Proving the ground-state spin of a linear bridge between formally t₂g³ and t₂g⁴ ions as the hopping varies

The cluster has eight orbitals and 11 electrons, with model parameters in eV:
- ions A and B: orbitals xz, yz and xy at ε = −5.5; U = 3, J = 0.5
- ligand L: orbitals x and y at ε = 0; no interaction
Each atom has Σ εᵢnᵢ + U Σ nᵢ↑nᵢ↓, plus Kanamori's (U − 5J/2)nᵢnⱼ − 2J Sᵢ·Sⱼ + J(c†ᵢ↑c†ᵢ↓cⱼ↓cⱼ↑ + h.c.) for each pair of its orbitals. The hopping −t Σσ (c†ᵢσ cⱼσ + h.c.) has t = 0.7 for A(xz)–L(x), A(yz)–L(y), B(xz)–L(x) and B(yz)–L(y).

Let H(λ) be this Hamiltonian with every hopping multiplied by λ. E(S) is the finite model's lowest energy with 11 electrons and total spin S. Which spin is lowest at each point of 0.4 ≤ λ ≤ 1?

Lower bounds are rounded down, intervals where the spin is proved are rounded inwards, and those that contain a crossing outwards. Percentages come from the printed intervals.

Values on a grid prove nothing in between, but each E is a minimum of functions linear in λ, and so is concave. It therefore lies above the chord through any two lower bounds, between their points, and below the straight line ⟨H(λ)⟩ of any one trial state, whose slope is that state's hopping energy per unit λ. The lower bounds below come from verified Cholesky factorizations (the numbers of multiplets are 1008 for S = 1/2 and 56 for S = 5/2; 2.5 s in all), and the lines from the lowest state at each point, rounded upwards.

λ | E(1/2) ≥ | line above E(1/2) | E(5/2) ≥ | line above E(5/2) | other spins ≥
0.4 | −22.6565 | −22.3442 − 0.7804λ | −22.6716 | −22.3482 − 0.808λ | −22.6593
0.495 | −22.7393 | −22.2626 − 0.9628λ | −22.7551 | −22.2857 − 0.9482λ | −22.7396
0.6 | −22.8509 | −22.1538 − 1.1616λ | −22.8618 | −22.2138 − 1.0798λ | −22.8446
0.69 | −22.9630 | −22.046 − 1.3289λ | −22.9634 | −22.1521 − 1.1757λ | −22.9470
0.7 | −22.9764 | −22.0332 − 1.3472λ | −22.9752 | −22.1452 − 1.1855λ | −22.9591
0.8 | −23.1202 | −21.8972 − 1.5286λ | −23.0984 | −22.0782 − 1.2751λ | −23.0888
1 | −23.4610 | −21.5859 − 1.8749λ | −23.3683 | −21.9516 − 1.4166λ | −23.3952

The lines above E(1/2) from λ = 0.8 and 1 meet at λ ≈ 0.89893, at a height of −23.2713. The nearest rival chord, under the other spins, is at −23.2404 there and clears both ends too, so S = 1/2 on that whole interval. Between λ = 0.6 and 0.69, the chord under E(1/2) minus the line −22.2138 − 1.0798λ above E(5/2) goes from 0.01078 to −0.004138, which gives S = 5/2 from 0.6 up to 0.665. The points were chosen one at a time, each near the middle of a long stretch that was still open. Using every interval's chords and the lines from its two ends, they decide this much:

point added | proved | share of the range left open
0.4 and 1 | S = 5/2 on (0.4, 0.427); S = 1/2 on (0.899, 1) | 79%
0.6 | S = 5/2 on (0.4, 0.49) and (0.5, 0.624); S = 1/2 on (0.869, 1) | 43%
0.8 | S = 5/2 on (0.4, 0.49) and (0.5, 0.64); S = 1/2 on (0.738, 1) | 18%
0.7 | S = 5/2 on (0.4, 0.49) and (0.5, 0.68); S = 1/2 on (0.696, 1) | 4.3%
0.69 | S = 5/2 on (0.4, 0.49) and (0.5, 0.692); S = 1/2 on (0.694, 1) | 2.0%
0.495 | S = 5/2 on (0.4, 0.692); S = 1/2 on (0.6931, 1) | 0.18%

The sextet and the doublet cross somewhere in 0.6920 ≤ λ ≤ 0.6931. At λ = 0.69 their lines' slopes are −1.1757 and −1.3289, so raising λ favours the doublet.